Ground state of a quantum graph with one independent loop and five Dirichlet ends

The wires are AB, BC, BD, CF, DE, DG, FI, GH, GI, CO, FO, GO, IO, JO of length 1; GJ, JK of length 2. On each, the Hamiltonian is −d²/dx². At an end marked O, ψ = 0. At the vertices A to K, ψ is continuous and its outgoing slopes add up to zero. Bound the lowest level λ₁.

Bounds are rounded outwards (lower ones down, upper ones up), and the tabulated energies are rounded up. Gaps come from the printed bounds.

The total length is 18, and cutting AB, DE, GH or JK would isolate a part from O, so rearrangement onto an interval with one free end gives λ₁ ≥ π²/1296 ≥ 0.00761.

The torsion function w solves −w″ = 1. Its vertex values, named after the vertices, obey Σ(own − neighbour's)/ℓ = Σℓ/2, summed over a vertex's wires, of lengths ℓ:

2A − 2B = 1
−2A + 6B − 2C − 2D = 3
−2B + 6C − 2F = 3
−2B + 6D − 2E − 2G = 3
−2D + 2E = 1
−2C + 6F − 2I = 3
−2D + 9G − 2H − 2I − J = 6
−2G + 2H = 1
−2F − 2G + 6I = 3
−G + 4J − K = 5
−J + K = 2

So (A, B, C, D, E, F, G, H, I, J, K) = (898, 821, 473, 861, 938, 367, 593, 670, 397, 557, 865)/154.

wire | ℓ | w, with x from the first end | maximum | ∫w | ∫w²
AB | 1 | 449/77 − x²/2 | 5.831 at A | 5.665 | 32.11
BC | 1 | 821/154 − 271x/154 − x²/2 | 5.331 at B | 4.285 | 18.78
BD | 1 | 821/154 + 117x/154 − x²/2 | 5.620 at x = 117/154 | 5.544 | 30.75
CF | 1 | 43/14 − 29x/154 − x²/2 | 43/14 at C | 2.811 | 7.94
DE | 1 | 123/22 + x − x²/2 | 67/11 at E | 5.924 | 35.12
DG | 1 | 123/22 − 191x/154 − x²/2 | 123/22 at D | 4.804 | 23.33
FI | 1 | 367/154 + 107x/154 − x²/2 | 2.624 at x = 107/154 | 2.564 | 6.58
GH | 1 | 593/154 + x − x²/2 | 4.351 at H | 4.184 | 17.53
GI | 1 | 593/154 − 17x/22 − x²/2 | 3.851 at G | 3.298 | 11.01
GJ | 2 | 593/154 + 68x/77 − x²/2 | 4.241 at x = 68/77 | 8.134 | 33.14
JK | 2 | 557/154 + 2x − x²/2 | 5.617 at K | 9.900 | 49.72
CO | 1 | 43/14 − 18x/7 − x²/2 | 43/14 at C | 34/21 | 3.41
FO | 1 | 367/154 − 145x/77 − x²/2 | 2.383 at F | 1.275 | 2.10
GO | 1 | 593/154 − 258x/77 − x²/2 | 3.851 at G | 2.009 | 5.27
IO | 1 | 397/154 − 160x/77 − x²/2 | 2.578 at I | 1.372 | 2.44
JO | 1 | 557/154 − 240x/77 − x²/2 | 3.617 at J | 1.892 | 4.67

For a positive function, the least value of −w″/w is a lower bound (Barta), so λ₁ ≥ 1/max w ≥ 0.1641. As a trial state, w gives λ₁ ≤ ∫w/∫w² ≈ 65.28/283.9, at most 0.2300.

Grounding one more vertex (ψ = 0 there) gives a lowest level of at most λ₂. The new torsion function peaks at 5.400 for A, 5.220 for B, 5.412 for C, 4.967 for D, 5.267 for E, 5.451 for F, 13/3 for G, 5.163 for H, 5.270 for I, 5.518 for J and 5.856 for K. With G grounded it has A = 371/94, B = 162/47, C = 102/47, D = 128/47, E = 303/94, F = 147/94, H = 1/2, I = 48/47, J = 7/3, K = 13/3 and peaks at K, so Barta gives λ₂ ≥ 0.230.

The energy of w is 65.28/283.9 ≈ 0.22994, and its variance is 18/283.9 − 0.22994² ≈ 0.01053. Temple's bound is 0.22994 − 0.01053/(0.23 − 0.22994), which leaves nothing. Each further step solves −v″ = w and replaces w by v. The table gives its energy and variance, and Temple's bound both with λ₂ ≥ 0.23 and with λ₂ ≥ 0.322, which an exact count of levels proves.

step | upper | variance | lower, with 0.23 | with 0.322 | smaller gap/upper | time so far
1 | 0.2300 | 0.01053 | no bound | 0.1155 | 50% | <1 ms
2 | 0.223782 | 0.000234 | 0.1861 | 0.2213 | 1.1% | 3 ms
3 | 0.22349 | 1.26×10⁻⁵ | 0.22155 | 0.22336 | 0.058% | 5 ms
4 | 0.22347073 | 9.543×10⁻⁷ | 0.2233245 | 0.2234610 | 0.0044% | 7 ms